From D towards DQG, one inequality at a time: NSiS, (9e, 7o)

The model geometry is linear, with these bond lengths in Å: Si–N 1.64; Si–S 1.93. H is the Coulomb Hamiltonian of 9 electrons in the 7 natural orbitals of a ²B₂ CASSCF/cc-pVDZ solution, with 14 inner orbitals (10 a₁, 2 b₁, 2 b₂) kept full. This finite model is defined by its integrals in double precision, and its lower bounds say nothing about the continuum.

Orbitals (C2v labels; main atomic weights):
1 (a₁): σ on N; N 2s 70%, N 2p 26%
2 (b₁): π(Si–S); S 3p 82%, Si 3p 17%
3 (b₂): π(Si–S); S 3p 70%, Si 3p 27%
4 (b₁): π(Si–N); N 2p 72%, Si 3p 21%
5 (b₂): mixed π; N 2p 80%, S 3p 10%
6 (b₁): π*(Si–N, Si–S); Si 3p 58%, N 2p 27%
7 (b₂): π*(Si–N, Si–S); Si 3p 63%, S 3p 19%

The determinant Φ with occupations |2222100⟩ and unpaired spins up lies at −740.8190 hartree. E is H's lowest doublet eigenvalue, in millihartree (mEh) from there, and −E will be called the correlation energy. Starting from the D lower bound, how much does each short violated inequality of type Q or G buy?

Energy bounds are rounded outwards (lower ones down, upper ones up). The gaps and percentages that follow come from the printed numbers.

⟨H⟩ is linear in the one- and two-electron density matrices (the moments), so its minimum under conditions that every state obeys is a lower bound, here certified in interval arithmetic. The minimizing moments are called the optimum. With annihilators a, occupations n = a†a and their total N, ⟨B†B⟩ ≥ 0 for any linear combination B of monomials aa (D), a†a† (Q) or a†a (G). With S_z = S = 1/2, the sum rules are ⟨X(N↑ − 5)⟩ = ⟨X(N↓ − 4)⟩ = ⟨XS₊⟩ = 0 for X = 1 or a†a.

Full CI (140 ²B₂ functions) gives a state Ψ with the leading weights |2222100⟩ 0.932, |2220120⟩ 0.023, |2221011⟩ 0.011, |2202102⟩ 0.0073, |2212101⟩ 0.0056, |2221110⟩ 0.0041 and occupations 1.994, 1.992, 1.965, 1.932, 0.995, 0.077, 0.046. Another doublet lies only about 9.5 mEh higher, so an optimum may resemble a mixture of states more than Ψ. Ψ proves E ≤ −55.09 and is numerically exact, so a lower bound's gap to that is its own slack. D gives E ≥ −6307.0, a gap of 11349% of the correlation energy, and DQG gives E ≥ −65.43 (19%, in 0.3 s). Each step below finds a few monomials that expose a violation in the last optimum, imposes the condition on all their combinations (a small block of its matrix), and minimizes again. Progress is given as a share of the way from D to DQG. Moments are uncertified, and those of the D optimum include the occupations 4.500, 0.000, 3.757, 0.000, 0.369, 0.000, 0.374.

Step 1. The optimum violates G on orbitals 1 [σ on N] and 3 [π(Si–S)]. For B = a†₁↑a₃↓, B†B = (1−n₁↑)n₃↓ = n₃↓ − n₁↑n₃↓ has the mean 0.003 in Ψ, but −6.675 in that optimum. Then E ≥ −6267.8, up by 39.2, and 0.6% of the way.

Step 2. The optimum violates G on orbitals 1 [σ on N] and 2 [π(Si–S)]. For B = a†₁↑a₂↓, B†B = (1−n₁↑)n₂↓ = n₂↓ − n₁↑n₂↓ has the mean 0.003 in Ψ, but −7.644 in that optimum. Then E ≥ −5855.8, up by 412.0, and 7.2% of the way.

Step 3. The optimum violates G on orbitals 1 [σ on N] and 3 [π(Si–S)]. For B = a†₃↑a₁↓, B†B = n₁↓(1−n₃↑) = n₁↓ − n₁↓n₃↑ has the mean 0.013 in Ψ, but −6.324 in that optimum. Then E ≥ −5814.1, up by 41.7, and 7.9% of the way.

Step 4. The optimum violates G on orbitals 1 [σ on N] and 2 [π(Si–S)]. For B = a†₁↓a₂↑, B†B = (1−n₁↓)n₂↑ = n₂↑ − n₁↓n₂↑ has the mean 0.003 in Ψ, but −5.408 in that optimum. Then E ≥ −5491.5, up by 322.6, and 13% of the way.

Step 5. The optimum violates G on orbitals 2 [π(Si–S)] and 4 [π(Si–N)]. For B = a†₂↑a₄↓, B†B = (1−n₂↑)n₄↓ = n₄↓ − n₂↑n₄↓ has the mean 0.004 in Ψ, but −3.660 in that optimum. Then E ≥ −5430.3, up by 61.2, and 14% of the way.

Step 6. The optimum violates G on orbitals 3 [π(Si–S)] and 4 [π(Si–N)]. For B = a†₃↓a₄↑, B†B = (1−n₃↓)n₄↑ = n₄↑ − n₃↓n₄↑ has the mean 0.020 in Ψ, but −3.389 in that optimum. Then E ≥ −5394.0, up by 36.3, and 15% of the way.

Step 7. The optimum violates G on orbitals 3 [π(Si–S)] and 4 [π(Si–N)]. For B = a†₃↑a₄↓, B†B = (1−n₃↑)n₄↓ = n₄↓ − n₃↑n₄↓ has the mean 0.012 in Ψ, but −2.931 in that optimum. Then E ≥ −5349.5, up by 44.5, and 15% of the way.

Step 8. The optimum violates G on orbitals 2 [π(Si–S)] and 5 [mixed π]. For B = a†₂↑a₅↓, B†B = (1−n₂↑)n₅↓ = n₅↓ − n₂↑n₅↓ has the mean 0.001 in Ψ, but −4.304 in that optimum. Then E ≥ −5240.6, up by 108.9, and 17% of the way.

Step 9. The optimum violates G on orbitals 3 [π(Si–S)] and 5 [mixed π]. For B = a†₅↓a₃↑, B†B = n₃↑(1−n₅↓) = n₃↑ − n₃↑n₅↓ has the mean 0.975 in Ψ, but −3.194 in that optimum. Then E ≥ −5026.2, up by 214.4, and 21% of the way.

Step 10. The optimum violates G on orbitals 2 [π(Si–S)] and 4 [π(Si–N)]. For B = a†₄↑a₂↓, B†B = n₂↓(1−n₄↑) = n₂↓ − n₂↓n₄↑ has the mean 0.031 in Ψ, but −2.118 in that optimum. Then E ≥ −4971.6, up by 54.6, and 21% of the way.

Some later steps, taken in the same way:
step | type | the block's lowest eigenvalue | E ≥ | of the way | gap over −E
15 | G | −1.1 | −4850.2 | 23% | 8704%
20 | G | −1.1 | −4612.9 | 27% | 8273%
30 | G | −0.82 | −4198.5 | 34% | 7521%
40 | G | −0.84 | −3663.8 | 42% | 6551%

At step 10, withdrawing the block of step 1, 2, 3, 4, 5, 6, 7, 8, 9 or 10 would cost 479.2, 466.9, 720.3, 716.0, 389.5, 57.9, 328.1, 284.9, 180.5 or 54.6 mEh. After step 40, the whole matrices still have an eigenvalue of −1.3 in Q and −5.3 in G.